Raising a lower bound one operator at a time: 6 electrons in 5 orbitals of [CH₃O···H···SH]⁻ with H1 1.36 Å from O and 1.44 Å from S

The reacting complex [CH₃O···H···SH]⁻, with H1 1.36 Å from O and 1.44 Å from S, in a straight line. Bond lengths in Å: O–C 1.41. We keep 6 electrons in 5 localized RHF/cc-pVDZ orbitals, and freeze the other 30. Filled in the mean field: 1 = σ(H1–O), 2 = σ(O–C), 3 = sp(O). Empty: 4 = σ*(O–C), 5 = σ*(O–H1–S).

Let a_p and b_p remove an up and a down electron from orbital p, and E_pq = a_p†a_q + b_p†b_q. Then H = Σ h_pq E_pq + ½ Σ (pq|rs) (E_pq E_rs − δ_qr E_ps) is defined by these rounded integrals, with h_pq = h_qp and (pq|rs) = (qp|rs) = (rs|pq). Any others are set to zero. That can drop small repulsion integrals, apart from their mean field, which we add to h. With that and the rounding, this H is only a model of the active space. Energies are in millihartree.
h11 = −3452, h22 = −3595, h33 = −3675, h44 = −2454, h55 = −1552, h12 = −229, h13 = −243, h14 = −34, h15 = −624, h23 = −327, h24 = −681, h25 = 50, h34 = −27, h35 = −41, h45 = 37
(11|11) = 788, (11|22) = 564, (11|33) = 611, (11|44) = 530, (11|55) = 501, (22|22) = 788, (22|33) = 559, (22|44) = 694, (22|55) = 340, (33|33) = 873, (33|44) = 543, (33|55) = 371, (44|44) = 669, (44|55) = 324, (55|55) = 578
(12|12) = 39, (13|13) = 49, (14|14) = 28, (15|15) = 105, (23|23) = 34, (24|24) = 183, (34|34) = 44, (35|35) = 18
(11|12) = 42, (11|13) = 57, (11|14) = 16, (11|15) = 132, (11|24) = 157, (11|34) = −20, (11|35) = 34, (22|12) = 36, (22|13) = −22, (22|14) = 33, (22|15) = 118, (22|23) = 42, (22|24) = 77, (22|34) = 61, (22|35) = −13, (22|45) = −12, (33|12) = −26, (33|14) = −33, (33|15) = 149, (33|23) = 25, (33|24) = 173, (33|25) = −34, (33|34) = −27, (33|45) = −40, (44|12) = 23, (44|14) = 24, (44|15) = 113, (44|23) = 25, (44|24) = 49, (44|34) = 46, (44|45) = −15, (55|13) = 29, (55|15) = −40, (55|24) = 71, (55|25) = 17, (55|34) = −14, (55|35) = 27
(12|14) = 27, (12|24) = 12, (12|25) = 15, (12|45) = 13, (13|23) = −26, (13|34) = −30, (13|35) = 27, (14|45) = 13, (15|24) = 58, (23|24) = 28, (23|34) = 29, (23|35) = −17, (34|35) = −18

E₀ is the lowest energy of this finite-basis H for 6 electrons with total spin 0. ⟨H⟩ is linear in the moments γ_pq = ⟨E_pq⟩ and Γ(pq|rs) = ⟨E_pq E_rs⟩ − δ_qr γ_ps, the spin-free one- and two-electron reduced density matrices (RDMs). As H is real, we can take the state to be real, with γ_pq = γ_qp and Γ(pq|rs) = Γ(rs|pq) = Γ(qp|sr). Minimizing ⟨H⟩ over all values of the moments that meet a chosen set of necessary conditions is a semidefinite program, and gives a lower bound (the variational 2-RDM method, or bootstrap).

Our operators are the excitations E_pq, the triplet excitations M_pq = √6 b_p†a_q, the singlet pairs S_pq = b_q a_p + b_p a_q, the triplet pairs T_pq = √6 a_q a_p, the hole pairs S† and T†, and c_p = √2 a_p and c†. The square roots only clear fractions. Averaging a state over all directions of its spin leaves γ and Γ unchanged, so we always do so, for trial states too. Then γ and Γ determine the averages of our operators' products. Normal ordering gives
⟨E_pq†E_rs⟩ = δ_pr γ_qs + Γ(qp|rs)
⟨M_pq†M_rs⟩ = 3δ_pr γ_qs − Γ(qp|rs) − 2Γ(qs|rp)
⟨S_pq†S_rs⟩ = Γ(pr|qs) + Γ(ps|qr)
For holes, add 2δ_pq w_rs + 2δ_rs w_pq − δ_ps w_rq − δ_rq w_ps to each Γ(pq|rs), where w = δ − γ.

The N-representability conditions that we impose are:
- Sum rules, two for the number of electrons and one for the total spin: Σ γ_pp = 6, Σ_r Γ(pq|rr) = 5γ_pq and Σ_r Γ(pr|rq) = −γ_pq.
- Box bounds: 0 ≤ γ_pp ≤ 2, 0 ≤ Γ(pp|qq) ≤ 4, and any other γ is within ±1 and Γ within ±2.
- ⟨A†A⟩ ≥ 0 for each single operator A above.
- The square O†O has ⟨O†O⟩ ≥ 0 for every real combination O of the operators in a chosen basis, so that their moment matrix ⟨A†B⟩ is positive semidefinite. It has a block for each type of operator, and the constant 1 counts as type E. Complete blocks give the P (S, T), Q (S†, T†) and G (E, M) conditions.

This H is small enough to diagonalize, so we do that first. To make a trial state, we take the main kets of the exact lowest state, and optimize and round their amplitudes. This trial state, which we don't normalize, gives an upper bound. In its kets, pq creates the singlet pair a_p†b_q† + a_q†b_p†, and pp creates a_p†b_p†.
ψ = 200|11 22 33⟩ − 19|11 33 44⟩ − 12|22 33 55⟩ − 5|15 24 33⟩ − 4|11 22 44⟩ − 3|11 23 44⟩ − 3|15 22 33⟩ − 3|22 33 44⟩ + 2|11 22 45⟩ − 2|12 33 44⟩ − |11 22 55⟩ − |13 22 55⟩ − |24 33 55⟩ + |33 44 55⟩
Its energy is U ≈ −12333.824, and its correlation energy, counted from its first ket, is 31. The orbitals hold 1.99, 1.98, 2.00, 0.02 and 0.01 electrons. By the gap we mean U minus the lower bound, and by a gain or loss a rise or fall of the lower bound. We also solve with complete blocks beforehand, and use that bound and E₀ to judge our progress and decide when to stop.

We start with the operators that come nearest to annihilating ψ, those whose ⟨A†A⟩ in ψ is under 0.7 times its average over all states with this number and spin:
Block E: all but the constant, E11, E22, E33, E41, E42, E43, E51, E52 and E53
Block M: all but M41, M42, M43, M51, M52 and M53
Block S: all but S11, S12, S13, S22, S23 and S33
Block S†: all but S44†, S45† and S55†
Block T: all but T12, T13 and T23
Block T†: all but T45†
Block c: c4, c5
Block c†: c1†, c2†, c3†
The bound is then −13367.

At each step we look for single operators or small groups that would rule out the current minimizer, and shortlist them, mainly by cheap estimates that use ψ. We try each candidate by solving again, and keep the one that raises the bound most per operator. Those that we show or work through are picked afterwards: the winner, and a sample that favours large gains and violations. Choices are made before rounding, and ties or very near ties are broken arbitrarily. Gains, losses and computed bounds follow from the rounded gaps, so a very small gain or loss shows as zero. Moments, matrix entries, weights and other diagnostics are each rounded from unrounded values, so they can disagree in the last digits, or show as zero when small. Numbers are computed in floating point unless they are called proved. Proved bounds are rounded outwards, and the windows between them come from the printed numbers, as do percentages. By the minimizer we mean the optimal moments, taken near their analytic centre if they aren't unique.

The dual solution is a certificate: it writes ⟨H⟩ as the bound plus nonnegative terms, such as weighted squares. A term's slack is its value in ψ, so the slacks add up to the gap and show where the bound, or ψ, falls short. In a tight certificate, an operator's square can therefore have a large weight only if the operator nearly annihilates ψ. A certificate's split into squares isn't unique, so squares that we quote in different places can come from different splits. In tables, O combines the new operators, and perhaps some already in the basis, so that its square has a negative average at the minimizer.

Step 1. The gap is 1033. We try 35 candidates, and show 7.
Terms with most slack, taking at most one from each block: 183(2 + Γ(24|24)) has 332; 116(2 + Γ(15|24)) has 221; 105(2 + Γ(15|15)) has 198.
The off-diagonal moments that lower the minimizer's energy most, relative to ψ, are Γ(24|24) = −2 (−0.19 in ψ; coefficient 183 in ⟨H⟩, counting every term with this moment), Γ(15|24) = −2 (−0.10 in ψ; coefficient 116 in ⟨H⟩) and Γ(15|15) = −2 (−0.12 in ψ; coefficient 105 in ⟨H⟩).
add | O | ⟨O†O⟩ | in ψ | gain
E33 | E25 − 0.4 E33 | −1.0 | 0.64 | 4
E42 | E15 + 0.6 E42 | −1.7 | 0.61 | 555
M43 | M34 − 0.6 M43 | −5.0 | 2.0 | 160
M53 | M34 − M35 + M53 | −18 | 5.8 | 111
S11 | S44 + 0.6 S11 | −3.4 | 1.4 | 258
S33 | S33 + S44 − S45 | −12 | 3.8 | 196
S44† | S11† + S22† + S44† | −12 | 3.1 | 490
We keep E42, which moves an electron from σ(O–C) to σ*(O–C).

Step 2. The gap is 478. We try 33 candidates, and show 10.
(a) The minimizer has Γ(35|35) = −2 (−0.01 in ψ; coefficient 18 in ⟨H⟩), γ33 = 2.00, γ55 = 0.02, Γ(33|33) = 2.00 and Γ(55|55) = 0.00. For O = S33† + 0.6 S55†,
⟨O†O⟩ = [4 − 4γ33 + 2Γ(33|33)] + 0.36[4 − 4γ55 + 2Γ(55|55)] + 2.4Γ(35|35) = 0.00 + 1.41 − 4.80 = −3.39, against 1.4 in ψ.
Adding S55† would constrain Γ(15|15), Γ(35|35) and γ35, whose box-bound terms have slack 198 + 36 + 2 = 236. It gains 231.
(b) The minimizer has Γ(14|14) = −2 (−0.03 in ψ; coefficient 28 in ⟨H⟩), Γ(11|11) = 1.96 and Γ(44|44) = 0.00. For O = S44 + 0.6 S11,
⟨O†O⟩ = 2Γ(44|44) + 0.72Γ(11|11) + 2.4Γ(14|14) = 0.00 + 1.41 − 4.80 = −3.39, against 1.4 in ψ.
Adding S11 would constrain Γ(15|15) and Γ(14|14), whose box-bound terms have slack 198 + 55 = 253. It gains 249.
Gains from other candidates: E22, E43 and E53 → 195; E43 → 159; E51 → 205; E52 → 2; M43 → 161; M53 → 109; S33 → 193; S45† → 74.
We keep S11, which takes a singlet pair from σ(H1–O). To see why S55 and S11 go together, note that S55|22 33 55⟩ = S11|11 22 33⟩. These kets have amplitudes −12 and 200 in ψ, so they cancel in S55 + 0.06 S11. Its square averages to 0.00051 in ψ, against 0.015 for S55 alone. The new certificate has S11 in the square of S55 + 0.27 S44 + 0.15 S35 + 0.14 S11 + …, with weight 185, and its cross terms with S11 supply all of the coefficient 105 of Γ(15|15) in ⟨H⟩.

Step 3. The gap is 229.1. We try 32 candidates, and show 10.
Terms with most slack: 44(2 + Γ(34|34)) has 86; 36(2 − Γ(34|35)) has 71.
(a) The minimizer has Γ(34|35) = 2 (0.02 in ψ; coefficient −36 in ⟨H⟩), Γ(34|34) = −2 (−0.04 in ψ; coefficient 44 in ⟨H⟩), Γ(33|33) = 1.99, Γ(44|44) = 0.01, Γ(44|45) = 0.00, Γ(44|55) = 0.01 and Γ(45|54) = 0.00. For O = S33 + S44 − S45,
⟨O†O⟩ = 2Γ(33|33) + 2Γ(44|44) + [Γ(44|55) + Γ(45|54)] + 4Γ(34|34) − 4Γ(34|35) − 4Γ(44|45) = 3.98 + 0.02 + 0.01 − 8.00 − 8.00 + 0.00 = −11.99, against 3.8 in ψ.
Adding S33 would constrain Γ(34|34), Γ(34|35) and Γ(35|35), whose box-bound terms have slack 86 + 71 + 36 = 193. It gains 191.2.
(b) The minimizer has Γ(22|35) = −2.00 (0.00 in ψ; coefficient −26 in ⟨H⟩) and Γ(35|35) = −2 (−0.01 in ψ; coefficient 18 in ⟨H⟩). For A = E35, B = E53, C = E22 and D = E43,
⟨A†A⟩ = γ55 + Γ(35|53) = 0.00
⟨A†B⟩ = Γ(35|35) = −2, ⟨B†B⟩ = γ33 + Γ(35|53) = 1.96
⟨A†C⟩ = Γ(22|35) = −2.00, ⟨B†C⟩ = Γ(22|35) = −2.00, ⟨C†C⟩ = γ22 + Γ(22|22) = 3.91
⟨A†D⟩ = Γ(34|35) = 2, ⟨B†D⟩ = Γ(34|53) = 0.00, ⟨C†D⟩ = Γ(22|34) = 0.00, ⟨D†D⟩ = γ33 + Γ(34|43) = 1.97
So O = A + 0.6B + 0.5C − 0.4D has ⟨O†O⟩ = −5.2, against 2.0 in ψ.
Adding E22, E43 and E53 would constrain Γ(34|34), Γ(34|35), Γ(35|35) and γ35, whose box-bound terms have slack 86 + 71 + 36 + 2 = 195. They gain 195.0, and separately they gain 3.7, 157.5 and 108.3.
Gains from other candidates: the constant → 3.8; E11 → 3.8; E43 → 157.5; M43 → 158.4; M53 → 108.0; S44†, S45† and S55† → 208.7; S45† → 73.3; T13 → 2.0.
We keep S33, which takes a singlet pair from sp(O).

If a square averages to −v at the minimizer, forcing it up to zero should raise the bound by about kv²/2, where k is its stiffness. A new operator often gains more than that, since it allows other squares too. One extra solve gives the stiffness of every square: 1/k = gᵀ(∇²Φ)⁻¹g, where g is the gradient of that average with respect to the independent moments, and Φ = −μ Σ log det is the interior-point solver's barrier, summed over the blocks and scalar inequalities, at the central path's point with μ = gap/200. These estimates can be a poor guide, so we leave them out at steps where box bounds account for much of the gap.

Step 4. The gap is 37.9. We try 24 candidates, and show 8.
Slack in each block or other part of the certificate, leaving out any that rounds to zero: E 20.2, M 1.9, S 12.8, S† 2.7, T† 0.3.
Terms with most slack: the square of E24 + 0.77 E15 + 0.29 E42 − 0.19 E55 + … with weight 290 has 19; the square of S44 + 0.73 S55 − 0.47 S45 + 0.14 S11 + … with weight 93 has 9.
(a) The minimizer has Γ(24|24) = −0.33 (−0.19 in ψ; coefficient 183 in ⟨H⟩), γ22 = 1.97, γ44 = 0.035, Γ(22|44) = 0.027 and Γ(24|42) = 0.02. For O = M24 − 0.2 M42,
⟨O†O⟩ = [3γ44 − 2Γ(22|44) − Γ(24|42)] + 0.04[3γ22 − 2Γ(22|44) − Γ(24|42)] + 1.2Γ(24|24) = 0.031 + 0.233 − 0.396 = −0.132, against 0.067 in ψ.
Adding M42 would give the enlarged matrix the lowest eigenvalue −0.15, whose eigenvector's square has stiffness 5.1, which suggests a gain of 0.1. It gains 5.9.
(b) The minimizer has Γ(15|24) = −0.310 (−0.10 in ψ; coefficient 116 in ⟨H⟩), Γ(24|24) = −0.326 (−0.19 in ψ; coefficient 183 in ⟨H⟩), γ11 = 1.96, Γ(15|42) = 0.05, Γ(15|51) = 0.01 and Γ(24|42) = 0.018. For O = E24 + 0.2 E42 + 0.2 E51,
⟨O†O⟩ = [γ44 + Γ(24|42)] + 0.04[γ22 + Γ(24|42)] + 0.04[γ11 + Γ(15|51)] + 0.4Γ(24|24) + 0.4Γ(15|24) + 0.08Γ(15|42) = 0.053 + 0.080 + 0.079 − 0.130 − 0.124 + 0.004 = −0.038, against 0.069 in ψ.
Adding E51 would give eigenvalue −0.071 and stiffness 570, so we expect 1.4. It gains 15.3.
(c) The minimizer has γ15 = −0.118, γ24 = −0.01, γ55 = 0.0465 and Γ(15|51) = 0.0060. For O = E15 + 0.16 E42 + 0.1,
⟨O†O⟩ = [γ55 + Γ(15|51)] + 0.0256[γ22 + Γ(24|42)] + 0.01 + 0.32Γ(15|24) + 0.2γ15 + 0.032γ24 = 0.0525 + 0.0509 + 0.0100 − 0.0992 − 0.0236 − 0.0003 = −0.0097, against 0.037 in ψ.
Adding the constant would give eigenvalue −0.016 and stiffness 9100, so we expect 1.2. It gains 1.8.
Gains from other candidates: M53 → 0.9; S12 → 0.0; S22 → 11.5; S23 → 0.9; S44† → 12.7.
We keep E51, which moves an electron from σ(H1–O) to σ*(O–H1–S).

Step 5. The gap is 22.63. We try 26 candidates, and show 9.
(a) The minimizer has Γ(33|44) = 0.078 (0.043 in ψ) and Γ(34|34) = −0.14 (−0.04 in ψ; coefficient 44 in ⟨H⟩). For A = M34, B = M35 and C = M43,
⟨A†A⟩ = 3γ44 − 2Γ(33|44) − Γ(34|43) = 0.006
⟨A†B⟩ = 3γ45 − 2Γ(33|45) − Γ(34|53) = 0.000, ⟨B†B⟩ = 3γ55 − 2Γ(33|55) − Γ(35|53) = 0.01
⟨A†C⟩ = −3Γ(34|34) = 0.41, ⟨B†C⟩ = −3Γ(34|35) = −0.29, ⟨C†C⟩ = 3γ33 − 2Γ(33|44) − Γ(34|43) = 5.87
So O = A − 0.7B − 0.1C has ⟨O†O⟩ = −0.053, against 0.034 in ψ.
Adding M43 would give eigenvalue −0.047 and stiffness 18, so we expect 0.02. It gains 2.72.
(b) The minimizer has Γ(24|24) = −0.35 (−0.19 in ψ; coefficient 183 in ⟨H⟩), Γ(22|22) = 1.927 (1.98 in ψ), γ22 = 1.962, γ44 = 0.04 and Γ(44|44) = 0.01. For O = S22† + 0.2 S44†,
⟨O†O⟩ = [4 − 4γ22 + 2Γ(22|22)] + 0.04[4 − 4γ44 + 2Γ(44|44)] + 0.8Γ(24|24) = 0.006 + 0.154 − 0.280 = −0.120, against 0.044 in ψ.
Adding S44† would give eigenvalue −0.15 and stiffness 550, so we expect 6.2. It gains 12.54.
Gains from other candidates: the constant → 1.11; E22 → 1.10; E53 → 1.16; M42 → 6.27; M52 → 0.17; S22 → 11.78; S45† → 1.59.
We keep S44†, which puts a singlet pair into σ*(O–C). Note that S22†|11 33 44⟩ = S44†|11 22 33⟩. These kets have amplitudes −19 and 200 in ψ, so they cancel in S22† + 0.095 S44†. Its square averages to 0.00002 in ψ, against 0.036 for S22† alone. The new certificate has S44† in the square of S22† + 0.39 S33† + 0.21 S11† + 0.13 S44† + …, with weight 162, and its cross terms with S44† supply 84 of the coefficient 183 of Γ(24|24) in ⟨H⟩.

Step 6. The gap is 10.09. We try 25 candidates, and show 7.
Slack by part: E 2.7, M 1.8, S 4.0, S† 1.2, T† 0.4.
add | lowest eigenvector of the enlarged matrix | eigenvalue −v | eigenvector's square in ψ | k | kv²/2 | gain
1 | 0.9 E15 + 0.4 E24 − 0.2 E35 + 0.1 + … | −0.014 | 0.012 | 8300 | 0.81 | 1.32
E11 | 0.9 E15 + 0.4 E24 − 0.2 E35 + 0.06 E11 + … | −0.014 | 0.012 | 8100 | 0.79 | 1.33
M41 | 0.6 M14 − 0.5 M45 + 0.3 M25 − 0.06 M41 + … | −0.014 | 0.018 | 16 | <0.01 | 0.59
M43 | 0.9 M35 − 0.4 M34 + 0.2 M14 + 0.08 M43 + … | −0.036 | 0.028 | 9.0 | 0.01 | 2.66
M53 | 0.9 M34 − 0.2 M13 + 0.2 M14 + 0.09 M53 + … | −0.041 | 0.038 | 16 | 0.01 | 1.96
S12 | 0.8 S45 − 0.3 S55 + 0.3 S25 + 0.09 S12 + … | −0.014 | 0.027 | 1.1 | <0.01 | 0.13
S45† | 0.9 S33† − 0.4 S12† + 0.2 S14† − 0.2 S45† + … | −0.056 | 0.038 | 1.5 | <0.01 | 3.41
We keep S45†, which puts a singlet pair into σ*(O–C) and σ*(O–H1–S).

Step 7. The gap is 6.68. We try 26 candidates, and show 11.
Slack by part: E 1.9, M 2.1, S 1.2, S† 1.1, T† 0.4.
Terms with most slack: the square of E24 + 0.6 E15 + 0.17 E32 + 0.14 E42 + … with weight 297 has 1.2; the square of S55 + 0.29 S15 + 0.14 S24 + 0.1 S44 + … with weight 118 has 0.9; the square of M12 − 0.97 M14 + 0.72 M54 − 0.71 M55 + … with weight 22 has 0.8.
(a) The minimizer has Γ(11|15) = −0.10 (−0.03 in ψ; coefficient 264 in ⟨H⟩) and γ15 = −0.10 (−0.03 in ψ; coefficient −1248 in ⟨H⟩). For A = E15, B = E51, C = E42 and D = E11,
⟨A†A⟩ = γ55 + Γ(15|51) = 0.0207
⟨A†B⟩ = Γ(15|15) = −0.157, ⟨B†B⟩ = γ11 + Γ(15|51) = 1.98
⟨A†C⟩ = Γ(15|24) = −0.127, ⟨B†C⟩ = Γ(15|42) = 0.02, ⟨C†C⟩ = γ22 + Γ(24|42) = 1.98
⟨A†D⟩ = γ15 + Γ(11|15) = −0.203, ⟨B†D⟩ = Γ(11|15) = −0.10, ⟨C†D⟩ = Γ(11|24) = −0.10, ⟨D†D⟩ = γ11 + Γ(11|11) = 3.96
So O = A + 0.1B + 0.07C + 0.06D has ⟨O†O⟩ = −0.011, against 0.012 in ψ.
Adding E11 would give eigenvalue −0.017 and stiffness 6700, so we expect 1.0. It gains 1.70.
(b) The minimizer has Γ(14|14) = −0.09 (−0.03 in ψ; coefficient 28 in ⟨H⟩) and Γ(11|44) = 0.046 (0.042 in ψ). For A = M14 and B = M41,
⟨A†A⟩ = 3γ44 − 2Γ(11|44) − Γ(14|41) = 0.0046
⟨A†B⟩ = −3Γ(14|14) = 0.26, ⟨B†B⟩ = 3γ11 − 2Γ(11|44) − Γ(14|41) = 5.88
So O = A − 0.04B has ⟨O†O⟩ = −0.0068, against 0.0083 in ψ.
Adding M41 would give eigenvalue −0.012 and stiffness 5900, so we expect 0.42. It gains 0.58.
Gains from other candidates: the constant → 1.70; E22 → 1.69; E33 → 1.70; E43 → 0.42; E53 → 0.28; M42 and M51 → 0.79; S55† → 1.39; T12 → 0.07; T45† → 0.19.
We keep E11, which counts the electrons in σ(H1–O).

Step 8. The gap is 4.98. We try 24 candidates, and show 8.
Slack by part: E 1.4, M 1.6, S 0.6, S† 0.9, T† 0.5.
(a) The minimizer has Γ(14|14) = −0.10 (−0.03 in ψ; coefficient 28 in ⟨H⟩). For A = M14 and B = M41,
⟨A†A⟩ = 3γ44 − 2Γ(11|44) − Γ(14|41) = 0.005
⟨A†B⟩ = −3Γ(14|14) = 0.29, ⟨B†B⟩ = 3γ11 − 2Γ(11|44) − Γ(14|41) = 5.89
So O = A − 0.05B has ⟨O†O⟩ = −0.0093, against 0.012 in ψ.
Adding M41 would give eigenvalue −0.012 and stiffness 4700, so we expect 0.34. It gains 0.53.
(b) The minimizer has Γ(14|14) = −0.10 (−0.03 in ψ; coefficient 28 in ⟨H⟩) and Γ(15|15) = −0.145 (−0.119 in ψ; coefficient 105 in ⟨H⟩). For A = S11†, B = S55† and C = S44†,
⟨A†A⟩ = 4 − 4γ11 + 2Γ(11|11) = 0.017
⟨A†B⟩ = 2Γ(15|15) = −0.29, ⟨B†B⟩ = 4 − 4γ55 + 2Γ(55|55) = 3.95
⟨A†C⟩ = 2Γ(14|14) = −0.19, ⟨B†C⟩ = 2Γ(45|45) = 0.01, ⟨C†C⟩ = 4 − 4γ44 + 2Γ(44|44) = 3.94
So O = A + 0.07B + 0.05C has ⟨O†O⟩ = −0.013, against 0.0055 in ψ.
Adding S55† would give eigenvalue −0.019 and stiffness 55, so we expect 0.01. It gains 0.98.
(c) The minimizer has Γ(14|25) = 0.17 (0.05 in ψ; coefficient 0 in ⟨H⟩) and Γ(12|45) = −0.011 (−0.008 in ψ; coefficient 26 in ⟨H⟩). For A = M24, B = M15 and C = M42,
⟨A†A⟩ = 3γ44 − 2Γ(22|44) − Γ(24|42) = 0.056
⟨A†B⟩ = −2Γ(12|45) − Γ(15|42) = 0.004, ⟨B†B⟩ = 3γ55 − 2Γ(11|55) − Γ(15|51) = 0.031
⟨A†C⟩ = −3Γ(24|24) = 0.59, ⟨B†C⟩ = −2Γ(14|25) − Γ(15|24) = −0.22, ⟨C†C⟩ = 3γ22 − 2Γ(22|44) − Γ(24|42) = 5.92
So O = A − 0.6B − 0.1C has ⟨O†O⟩ = −0.023, against 0.010 in ψ.
Adding M42 would give eigenvalue −0.022 and stiffness 970, so we expect 0.23. It gains 0.46.
Gains from other candidates: E41 → 0.33; E43 → 0.49; M42 and M51 → 0.56; M51 → 0.18; T45† → 0.11.
We keep S55†, which puts a singlet pair into σ*(O–H1–S). Note that S11†|22 33 55⟩ = S55†|11 22 33⟩. These kets have amplitudes −12 and 200 in ψ, so they cancel in S11† + 0.06 S55†. Its square averages to 0.0011 in ψ, against 0.015 for S11† alone. The new certificate has S55† in the square of S11† + 0.55 S33† − 0.2 S35† + 0.07 S55† + …, with weight 82, and its cross terms with S55† supply 23 of the coefficient 105 of Γ(15|15) in ⟨H⟩.

Step 9. The gap is 4.00. We try 24 candidates, and show 6.
Terms with most slack: the square of E24 + 0.47 E15 + 0.29 E32 − 0.15 E44 + … with weight 332 has 0.8; the square of M45 + 0.91 M22 + 0.82 M54 + 0.82 M12 + … with weight 11 has 0.5.
Off the diagonal, the energy is lowered most by Γ(15|33) = −0.067 (−0.054 in ψ; coefficient 298 in ⟨H⟩), Γ(15|22) = −0.068 (−0.055 in ψ; coefficient 236 in ⟨H⟩) and γ24 = 0.0039 (0.0020 in ψ; coefficient −1362 in ⟨H⟩).
add | eigenvector | −v | in ψ | k | kv²/2 | gain
E22 | 0.5 E44 − 0.5 E55 + 0.4 E22 − 0.4 E11 + … | −0.0059 | 0.0028 | 29000 | 0.50 | 0.79
M42 | 0.9 M24 − 0.4 M15 − 0.2 M34 − 0.1 M42 + … | −0.020 | 0.0076 | 1600 | 0.32 | 0.74
M42, M43, M51 | 0.7 M24 − 0.6 M15 − 0.3 M34 + 0.2 M35 + … | −0.045 | 0.0085 | 390 | 0.39 | 1.22
M42, M51 | 0.8 M24 − 0.6 M15 − 0.2 M34 + 0.1 M35 + … | −0.039 | 0.0090 | 410 | 0.31 | 0.82
S22 | S44 − 0.1 S24 + 0.1 S22 + 0.08 S34 + … | −0.027 | 0.0050 | 2600 | 0.95 | 1.01
T12, T23 | 0.9 T45 − 0.3 T24 + 0.09 T14 + 0.05 T25 + … | −0.0012 | 0.0037 | 6200 | <0.01 | 0.01
We keep S22, which takes a singlet pair from σ(O–C). Note that S44|11 33 44⟩ = S22|11 22 33⟩. These kets have amplitudes −19 and 200 in ψ, so they cancel in S44 + 0.095 S22. Its square averages to 0.0051 in ψ, against 0.041 for S44 alone. The new certificate has S22 in the square of S44 − 0.26 S24 + 0.12 S34 + 0.1 S22 + …, with weight 70, and its cross terms with S22 supply 28 of the coefficient 183 of Γ(24|24) in ⟨H⟩.

Step 10. The gap is 2.992. We try 22 candidates, and show 7.
Slack by part: E 0.97, M 0.51, S 0.41, S† 0.73, T† 0.37.
Off the diagonal, the energy is lowered most by γ23 = 0.0068 (0.0034 in ψ; coefficient −654 in ⟨H⟩), Γ(15|24) = −0.115 (−0.099 in ψ; coefficient 116 in ⟨H⟩) and Γ(25|33) = 0.024 (0.000 in ψ; coefficient −68 in ⟨H⟩).
add | eigenvector | −v | in ψ | k | kv²/2 | gain
E43 | 0.6 E24 − 0.5 E34 + 0.4 E15 − 0.05 E43 + … | −0.0042 | 0.0025 | 29000 | 0.26 | 0.632
E52 | 0.9 E14 − 0.3 E34 + 0.1 E12 − 0.07 E52 + … | −0.011 | 0.0057 | 2900 | 0.18 | 0.285
M41 | 0.6 M14 − 0.4 M12 − 0.4 M45 − 0.025 M41 + … | −0.0012 | 0.0065 | 6900 | 0.005 | 0.010
M42, M43, M51 | 0.7 M24 − 0.6 M15 − 0.2 M34 + 0.2 M35 + … | −0.041 | 0.0095 | 270 | 0.23 | 0.547
M42, M51 | 0.7 M15 − 0.7 M24 − 0.1 M35 + 0.1 M34 + … | −0.035 | 0.0087 | 300 | 0.18 | 0.381
S13 | 0.8 S55 + 0.6 S44 − 0.2 S15 − 0.03 S13 + … | −0.0012 | 0.0022 | 66000 | 0.048 | 0.088
S23 | S44 − 0.1 S24 + 0.1 S22 − 0.05 S23 + … | −0.0056 | 0.0032 | 22000 | 0.34 | 0.359
We keep E43, which moves an electron from sp(O) to σ*(O–C).

Steps 11 to 15, showing only what we keep:
step | gap | add | O | ⟨O†O⟩ | in ψ | gain
11 | 2.360 | E52 | E14 − 0.06 E52 | −0.0064 | 0.0031 | 0.232
12 | 2.128 | 1 | E15 − 0.6 E24 − 0.5 E55 − 0.44 E11 + 0.03 E51 + 0.9 | −0.0011 | 0.0010 | 0.212
13 | 1.916 | E53 | E24 + 0.6 E34 − 0.1 E55 + 0.09 E42 + 0.05 E51 − 0.02 E53 | −0.00044 | 0.00084 | 0.172
14 | 1.744 | S23 | S44 + 0.1 S22 + 0.03 S11 − 0.03 S23 + 0.02 S33 | −0.0019 | 0.0020 | 0.157
15 | 1.587 | E41 | E14 − 0.4 E25 + 0.04 E41 − 0.03 E52 − 0.02 E42 | −0.0012 | 0.00080 | 0.162

With 15 operators added, the bound is −12335.249 and the gap is 1.425. We stop here, because little is left to gain in this way.

To judge what completing one block would gain, we can add up kv²/2 over the negative eigenvectors that it would have at the last minimizer:
block | lowest eigenvalue | Σ kv²/2 | gain
E | −0.00030 | 0.016 | 0.033
M | −0.0073 | 0.073 | 0.187
S | −0.0013 | 0.071 | 0.112
T | 0.0015 | 0 | 0.000
T† | −0.00018 | 0.003 | 0.009
Completing every block, which gives all of P, Q and G, would leave a gap of 1.124. Adding the T1 and T2 conditions as well, ⟨O†O + OO†⟩ ≥ 0 for every cubic O, would leave 0.432.

A cheaper search takes the candidate with the highest score per operator at each step, without trying the others. Let −v be the lowest eigenvalue that the candidate's block would have at the minimizer, and s the average in ψ of that eigenvector's square. To offset the factors √6, we divide the violations in blocks M, T and T† by 3 before comparing them. From the same start, each score picks up to 13 operators, and stops sooner if it finds no candidate that fits. These are its picks, and the gap after each:
By the violation v: S33 → 837; S44† → 438; S55† → 238.4; S45† → 232.8; E52 → 50.1; E51 → 22.44; E42 → 6.15; S22 → 4.98; S11 → 4.28; E11 → 2.707; S23 → 2.372; E43 → 1.970; E22 → 1.773.
By the relative violation v/(v + s): S45† → 958; S44† → 468; E51 → 67.4; S11 → 62.1; E42 → 42.3; M42 → 41.8; S55† → 4.77; E41 → 4.57; M43 → 4.19; S22 → 4.10; the constant → 2.522; M52 → 2.495; M51 → 2.452.
By their product v²/(v + s): S33 → 837; S44† → 438; S55† → 238.4; S45† → 232.8; E42 → 23.87; E51 → 6.63; S22 → 5.29; S11 → 4.53; E11 → 2.992; E41 → 2.752; S23 → 2.376; E43 → 1.945; E52 → 1.825.
The search above left 1.744 after 13 operators.

The sum-of-squares certificate for the conditions that we chose, rounded to rational numbers and verified in exact arithmetic, proves E₀ ≥ −12335.250. These are some of its main squares:
weight | operator | slack
543 | E24 + 0.13 E11 + 0.12 E15 − 0.25 + … | 0.17
347 | E15 − 0.3 E55 − 0.24 E11 + 0.52 + … | 0.16
215 | M11 + 0.88 M55 + 0.66 M22 + 0.61 M44 + … | 0.10
132 | S11† + 0.25 S15† + 0.17 S13† + 0.15 S12† + … | 0.05
109 | S22† + 0.47 S23† + 0.2 S12† + 0.09 S34† + … | 0.01
96 | S44 + 0.09 S22 − 0.09 S24 + 0.05 S15 + … | 0.12
Since E24 puts an electron into the nearly full σ(O–C), it nearly annihilates ψ, and its square averages to only 0.023 there.

With the trial state, we have proved −12335.250 ≤ E₀ ≤ −12333.823, a window of 1.427, or 4.6% of ψ's correlation energy. Our earlier diagonalization gave E₀ ≈ −12334.253, so the lower bound is off by 0.997 and the upper by 0.430.